A ring of 18 squares around 1/2 of a flux quantum

· · A · · ·
B C D E F ·
G H ○ ○ I J
K L M N O ·
· · P Q R ·

A flux f = 1/2 threads the hole ○, and the lettered unit squares are field-free, with Neumann walls. Bound the lowest eigenvalue λ₁ of the continuum magnetic Laplacian.

Bounds, including those on the difference between two levels, are rounded outwards (lower ones down, upper ones up). Gaps and that difference come from the printed bounds.

For an upper bound, let ψ have constant modulus, and let its phase change only across the strips from the hole to the outside: E of length 1; AD, GH, IJ, MP and NQ of length 2. They add like resistors, to Σ1/length = 7/2, so λ₁ ≤ π²/(18×7/2) ≤ 0.157.

From below, split ψ into its means on the squares and a remainder, which costs at least π². That gives 1/λ₁ ≤ 1/a + 1/π², where a is the lowest level of the squares' graph Laplacian, with the phase π on LM. Less 0.0508, that matrix has these Gaussian pivots:

square | neighbours | diagonal | pivot
A | D | 0.9492 | 0.949
B | C G | 1.9492 | 1.949
C | B D H | 2.9492 | 2.436
D | A C E | 2.9492 | 1.485
E | D F | 1.9492 | 1.276
F | E I | 1.9492 | 1.165
G | B H K | 2.9492 | 2.272
H | C G L | 2.9492 | 1.558
I | F J O | 2.9492 | 2.050
J | I | 0.9492 | 0.461
K | G L | 1.9492 | 1.275
L | H K M | 2.9492 | 0.760
M | L N P | 2.9492 | 1.634
N | M O Q | 2.9492 | 2.337
O | I N R | 2.9492 | 1.472
P | M Q | 1.9492 | 1.175
Q | N P R | 2.9492 | 1.115
R | O Q | 1.9492 | 0.0011

All 18 are positive, so a > 0.0508 and λ₁ ≥ 0.0505. On Crouzeix–Raviart triangles of diameter h:

h | edges | Liu's bound | linear Ritz | gap/Ritz | time
1 | 122 | 0.0554 | 0.0728 | 24% | 10 ms
1/2 | 460 | 0.0599 | 0.0670 | 11% | 30 ms
1/4 | 1784 | 0.0619 | 0.0648 | 4.5% | 60 ms
1/8 | 7024 | 0.0627 | 0.0639 | 1.9% | 0.2 s

Given Liu's bound on a higher level, Lehmann–Goerisch with quartic elements encloses two.

f | graph bound | given | λ₁ | λ₂ | strips' bound
1/12 | 0.00174 | λ₃ ≥ 0.363 | 0.002187 to 0.002188 | 0.2364 to 0.2365 | π²/2268 ≤ 0.00436
1/6 | 0.00697 | λ₃ ≥ 0.399 | 0.008713 to 0.008715 | 0.2054 to 0.2055 | π²/567 ≤ 0.0175
1/4 | 0.0154 | λ₃ ≥ 0.44 | 0.01944 to 0.01945 | 0.1718 to 0.1719 | π²/252 ≤ 0.0392
1/3 | 0.0271 | λ₃ ≥ 0.481 | 0.03405 to 0.03406 | 0.1397 to 0.1398 | 4π²/567 ≤ 0.0697
5/12 | 0.0409 | λ₃ ≥ 0.516 | 0.05137 to 0.05139 | 0.1116 to 0.1117 | 25π²/2268 ≤ 0.109
1/2 | 0.0505 | λ₃ ≥ 0.532 | 0.06333 to 0.06335 | 0.09603 to 0.09604 | π²/63 ≤ 0.157

At f = 1/2 they avoid crossing by 0.0326 to 0.0328, and the lower quartic state has these probabilities, in percent and uncertified:

  ·   · 2.4   ·   ·   ·
7.3 5.5 2.4 0.3 0.4   ·
8.1 7.4   ○   ○ 2.2 2.4
8.9 8.7 8.3 7.0 5.3   ·
  ·   · 8.6 7.8 7.0   ·